BN¹¹⁺ at a bond length of 3, lowest δ state: from a local energy fitted at a few configurations to a proof

An electron moves around two fixed nuclei on the z axis: A, of charge 7, at z = −1.5, and B, of charge 5, at z = 1.5. Its distances are a from A and b from B. E is the lowest level with angular momentum 2 about the z axis. In atomic units, without the constant Coulomb energy between A and B,
  H = −∇²/2 + V, with V = −7/a − 5/b.
A large variational calculation gives E ≈ −4.33075 (computed), and the continuum for this symmetry starts at 0. The task is to prove a lower bound without a basis set.

The configurations are |a − b| ≤ 3 ≤ a + b. Let c = (a² + b² − 9)/(2ab), the cosine of the angle between the directions to A and B. The lowest state is unique and has no nodes beyond those that its symmetry forces, so it is χ times a function of a and b, where χ = (x + iy)². As ∇²χ = 0, ∇²(χf) = χΔf, where Δf = ∇²f + 2∇χ·∇f/χ. Then
  |∇a|² = 1, |∇b|² = 1, ∇a·∇b = c, Δa = 6/a, Δb = 6/b.

The local energy of φ = χ exp(−S) is
  W = Hφ/φ = V + ΔS/2 − |∇S|²/2.
For any state ψ of this form, integration by parts gives ⟨ψ|H − W|ψ⟩ = ∫|∇ψ − ψ∇φ/φ|²/2 ≥ 0, so E ≥ inf W (Barta's inequality). Here S must be finite inside the region. It may have cusps, but no kink across a surface, which would add a delta function to W. It is easy to choose the coefficients that maximize the lowest W on a sample of configurations, but that proves nothing, since the optimum tends to push W down wherever it is not sampled. So minimize W numerically to find a counterexample, a simple configuration where W is lower, add it to the sample, and optimize again. The coefficients are rounded one at a time, optimizing the rest again. Rounding can lower W a little. The final bound is a round number just below inf W, and its gap to E comes from the printed numbers. Where W can diverge, the constraint is that its leading coefficient is not negative. Limits are for ε → 0⁺.

Take S = αa + βb + γ ln(5 − a + b) + δ ln(2 + a + b), for which
  W = (3α − 7)/a + (3β − 5)/b + 3δ/(a(2 + a + b)) + 3δ/(b(2 + a + b)) − δ/(2 + a + b)² − δc/(2 + a + b)² − 3γ/(a(5 − a + b)) + 3γ/(b(5 − a + b)) − γ/(5 − a + b)² + γc/(5 − a + b)² − (α + δ/(2 + a + b) − γ/(5 − a + b))²/2 − (β + δ/(2 + a + b) + γ/(5 − a + b))²/2 − c(α + δ/(2 + a + b) − γ/(5 − a + b))(β + δ/(2 + a + b) + γ/(5 − a + b)).
The last two terms of S were picked by scanning about 35 simple ones, with constants sized from the variational wave function. That scan already optimized S over all configurations, and proved E ≥ −4.3484 with
  S = 3.335a − 0.395b + 6.15 ln(5 − a + b) − 1.02 ln(2 + a + b).
Here the coefficients are found again from a sample, and the known optimum's gap to E sets how finely to round, and when to stop.

Begin with a sample of typical configurations, drawn at random from the variational wave function and moved to the nearest points of a coarse grid:
  a = 1.5, b = 3.5 (on the side of A): W ≈ −6.0952 + 2α + 0.85714β − 0.17298γ + 0.37707δ − (0.70711α + 0.37039β − 0.048103γ + 0.15393δ)² − (0.60234β + 0.086048γ + 0.086048δ)²
  a = 1.5, b = 2.5 (on the side of A): W = −α²/2 + αβ/15 + 8αγ/45 − 7αδ/45 − β²/2 − 8βγ/45 − 7βδ/45 − 4γ²/135 − 7δ²/270 + 2α + 6β/5 − 22γ/135 + 137δ/270 − 20/3
  a = 0.75, b = 3.25 (on the side of A): W = −α²/2 − 17αβ/39 + 44αγ/585 − 28αδ/117 − β²/2 − 44βγ/585 − 28βδ/117 − 88γ²/8775 − 14δ²/351 + 4α + 12β/13 − 3688γ/8775 + 274δ/351 − 424/39
  a = 1, b = 3 (on the side of A): W = −α²/2 − αβ/6 + 5αγ/42 − 7αδ/36 − β²/2 − 5βγ/42 − 7βδ/36 − 5γ²/294 − 7δ²/216 + 3α + β − 89γ/294 + 137δ/216 − 26/3
  a = 2.5, b = 4.5 (on the side of A): W = −α²/2 − 7αβ/9 + 2αγ/63 − 16αδ/81 − β²/2 − 2βγ/63 − 16βδ/81 − 2γ²/441 − 16δ²/729 + 6α/5 + 2β/3 − 178γ/2205 + 676δ/3645 − 176/45

Round 1. The best coefficients for the sample are about δ = −0.7, γ = 2, β = 0.143 and α = 2.718, and the lowest W in it is then −4.3224. That is above the computed E, so W must be lower somewhere else.
A counterexample is a = 3 + ε, b = ε (at B), where
  εW → 3β + 3γ/2 + 3δ/5 − 5.
With these coefficients that is −2.0, so W → −∞. Add it to the sample.

Round 2. The best coefficients for the sample are about δ = −0.96, γ = 3.91, β = −0.096 and α = 3.014, and the lowest W in it is then −4.3238. That is above the computed E, so W must be lower somewhere else.
A counterexample is a = ε, b = 3 + ε (at A), where
  εW → 3α − 3γ/8 + 3δ/5 − 7.
With these coefficients that is −0.00025, so W → −∞. Add it to the sample.

Round 3. The best coefficients for the sample are about δ = −0.95, γ = 3.91, β = −0.097 and α = 3.0122, and the lowest W in it is then −4.3237. That is above the computed E, so W must be lower somewhere else.
A counterexample is a = 2.985, b = 0.015 (between A and B, on the side of B), where
  W ≈ −335.68 + 1.005α + 200β + 97.542γ + 40.201δ − (0.70711α − 0.70711β − 0.69666γ)².
With these coefficients that is −9.13. Add it to the sample.

Round 4. The best coefficients for the sample are about δ = −0.96, γ = 4, β = −0.109 and α = 3.026, and the lowest W in it is then −4.3237. That is above the computed E, so W must be lower somewhere else.
A counterexample is a = 2.9, b = 0.1 (between A and B, on the side of B), where
  W ≈ −52.414 + 1.0345α + 30β + 12.753γ + 6.2069δ − (0.70711α − 0.70711β − 0.64282γ)².
With these coefficients that is −7.63. Add it to the sample.

Round 5. The best coefficients for the sample are about δ = −1.02, γ = 4.42, β = −0.161 and α = 3.091, and the lowest W in it is then −4.3246. That is above the computed E, so W must be lower somewhere else.
A counterexample is a = 2.75, b = 0.25 (between A and B, on the side of B), where
  W ≈ −22.55 + 1.091α + 12β + 4.044γ + 2.618δ − (0.7071α − 0.7071β − 0.5657γ)².
With these coefficients that is −5.94. Add it to the sample.

Round 6. The best coefficients for the sample are about δ = −1.04, γ = 5.16, β = −0.267 and α = 3.204, and the lowest W in it is then −4.3310.
A counterexample is a = 2.5, b = 0.5 (between A and B, on the side of B), where
  W ≈ −12.8 + 1.2α + 6β + 1.3778γ + 1.44δ − (0.70711α − 0.70711β − 0.4714γ)².
With these coefficients that is −4.946. Add it to the sample.

Round 7. The best coefficients for the sample are about δ = −1.04, γ = 6.14, β = −0.412 and α = 3.355, and the lowest W in it is then −4.3421.
A counterexample is a = 2.3, b = 0.7 (between A and B, on the side of B), where
  W ≈ −10.18634 + 1.304348α + 4.285714β + 0.7038621γ + 1.118012δ − (0.7071068α − 0.7071068β − 0.4159452γ)².
With these coefficients that is −4.4290. Add it to the sample.

Round 8. The best coefficients for the sample are about δ = −1.03, γ = 6.4, β = −0.451 and α = 3.393, and the lowest W in it is then −4.3455.
A counterexample is a = 0.7, b = 2.3 (between A and B, on the side of A), where
  W ≈ −12.1739 + 4.28571α + 1.30435β − 0.497636γ + 1.11801δ − (0.707107α − 0.707107β − 0.214275γ)².
With these coefficients that is −4.3709. Add it to the sample.

Round 9. The best coefficients for the sample are about δ = −0.93, γ = 6.3, β = −0.451 and α = 3.362, and the lowest W in it is then −4.3464.
A counterexample is a = 2.8, b = 1.2 (on the side of B), where
  W = −α²/2 − αβ/24 + 115αγ/408 − 25αδ/144 − β²/2 − 115βγ/408 − 25βδ/144 − 575γ²/6936 − 25δ²/864 + 15α/14 + 5β/2 + 16375γ/48552 + 3425δ/6048 − 20/3.
With these coefficients that is −4.3584. Add it to the sample.

Round 10. The best coefficients for the sample are about δ = −0.93, γ = 6.4, β = −0.467 and α = 3.378, and the lowest W in it is then −4.3472.
A counterexample is a = 1.2, b = 2.8 (on the side of A), where
  W ≈ −7.619 + 2.5α + 1.0714β − 0.23845γ + 0.5663δ − (0.70711α + 0.029463β − 0.10267γ + 0.12276δ)² − (0.70649β + 0.10704γ + 0.11775δ)².
With these coefficients that is −4.3589. Add it to the sample.

Round 11. The best coefficients for the sample are about δ = −1.02, γ = 6.2, β = −0.406 and α = 3.346, and the lowest W in it is then −4.3477.
A counterexample is a = 0.6, b = 2.4 (between A and B, on the side of A), where
  W ≈ −13.75 + 5α + 1.25β − 0.594723γ + 1.25δ − (0.707107α − 0.707107β − 0.207973γ)².
With these coefficients that is −4.3493. Add it to the sample.

Round 12. The best coefficients for the sample are about δ = −1, γ = 6.21, β = −0.412 and α = 3.345, and the lowest W in it is then −4.3480.
A counterexample is a = 1.2, b = 3 (on the side of A), where
  W = −α²/2 − αβ/5 + 2αγ/17 − 6αδ/31 − β²/2 − 2βγ/17 − 6βδ/31 − 5γ²/289 − 30δ²/961 + 5α/2 + β − 275γ/1156 + 1025δ/1922 − 15/2.
With these coefficients that is −4.3498. Add it to the sample.

Round 13. The best coefficients for the sample are about δ = −1.02, γ = 6.15, β = −0.395 and α = 3.335, and the lowest W in it is then −4.3480.
No configuration is much lower now. With S = 3.335a − 0.395b + 6.15 ln(5 − a + b) − 1.02 ln(2 + a + b), the inequality W ≥ −4.349, with its denominators cleared, was verified rigorously for all configurations by Bernstein subdivision. That proves E ≥ −4.349, which leaves a gap of 0.018 to the computed E. This bound is worse than the −4.3484 that the scan had already proved, but only by rounding, as S is the same. Without rounding, the lowest W in the sample could reach −4.3478 (computed). So no coefficients can give more than about that, and the rest of the gap needs more terms.